The octupole polarizability of a harmonic well with a repulsive 1/r² core, in two dimensions

One particle moves in the 2D continuum with H = −½∇² + V and V = 1/(8r²) + r²/2. The positive function ψ = r^(1/2) exp(−r²/2) solves Hψ = Eψ with E = 3/2, and so is the ground state. For W = r³ cos 3φ, bound α = 2⟨Wψ|(H − E)⁻¹|Wψ⟩/⟨ψ|ψ⟩ from both sides, using only averages in ψ. Bounds are rounded outwards. Widths are taken from the printed bounds; other table entries, intermediate steps and diagnostics use unrounded values.

As an exception, percentages come from the printed numbers.

The density ψ² has ⟨r⁴⟩ = 15/4, ⟨r⁶⟩ = 105/8 and ⟨r⁸⟩ = 945/16. With u = rψ′/ψ, ⟨u²r⁴⟩ = 375/8, ⟨u²r⁶⟩ = 4305/16 and ⟨u²r⁸⟩ = 57645/32, and by parts ⟨2urᵏ⟩ = −(k + 2)⟨rᵏ⟩. The angular factor Y = cos 3φ has mean square 1/2, and −r²∇²Y = 9Y.

For a trial response Fψ, the energy above E is ½⟨|∇F|²⟩, so Hylleraas's principle reads α ≥ ⟨4FW − |∇F|²⟩. With F = f(r)Y this is (1/2)⟨4fr³ − f′² − 9f²/r²⟩. The best multiple of r³ gives Kirkwood's α ≥ (1/2)×(105/4)²/(135/2) = 245/48 ≈ 5.104. Adding r⁵ gives the matrix [135/2, 315; 315, 16065/8] and source v = (105/4, 945/8), so f = 35r³/82 − r⁵/123 and α ≥ (1/2)×(420/41) = 210/41 ≈ 5.1219.

From above, take any flow J that carries the induced charge, −∇·(ψ²J) = 2ψ²W. Then ⟨4FW − |∇F|²⟩ = ⟨|J|² − |J − ∇F|²⟩, so α ≤ ⟨|J|²⟩ (Thomson's principle), with no need for a gap. For J = aY r̂ + br∇Y, any a(r) fixes 9b = 2r⁴ + ra′ + (1 + 2u)a, and α ≤ (1/2)⟨a² + 9b²⟩. A purely angular flow gives α ≤ (2/9)⟨r⁸⟩ = 105/8 ≈ 13.13. For a = cr², the bound is (1/18)[945/4 − 2×(525/4)c + Bc²], with B = 4×(375/8) − 18×(15/4) = 120. At c = 35/32 it is α ≤ 3955/768 ≈ 5.150. Two terms have B = [120, 2205/4; 2205/4, 6615/2] and the source 5v, so a = 7r²/6 − r⁴/63 and α ≤ 185/36 ≈ 5.1389.

With n terms on each side (powers 3, 5, 7, 9, … in f, and one lower in a):
n | ms | α ≥ | α ≤ | width/α
1 | 0.7 | 5.104 | 5.150 | 0.90%
2 | 2 | 5.121 | 5.139 | 0.35%
3 | 5 | 5.1273 | 5.1355 | 0.16%
4 | 8 | 5.1295 | 5.1341 | 0.090%
6 | 18 | 5.1311 | 5.1330 | 0.037%
8 | 36 | 5.13170 | 5.13259 | 0.017%
12 | 110 | 5.13204 | 5.13236 | 0.0062%

Before rounding, the width is exactly ⟨|J − ∇F|²⟩. Kirkwood's value, 245/48, is 0.55% too low. Read backwards with the last row, Unsöld's α ≤ 2⟨W²⟩/Δ limits the gap Δ from E to this channel's spectrum to at most 2.558.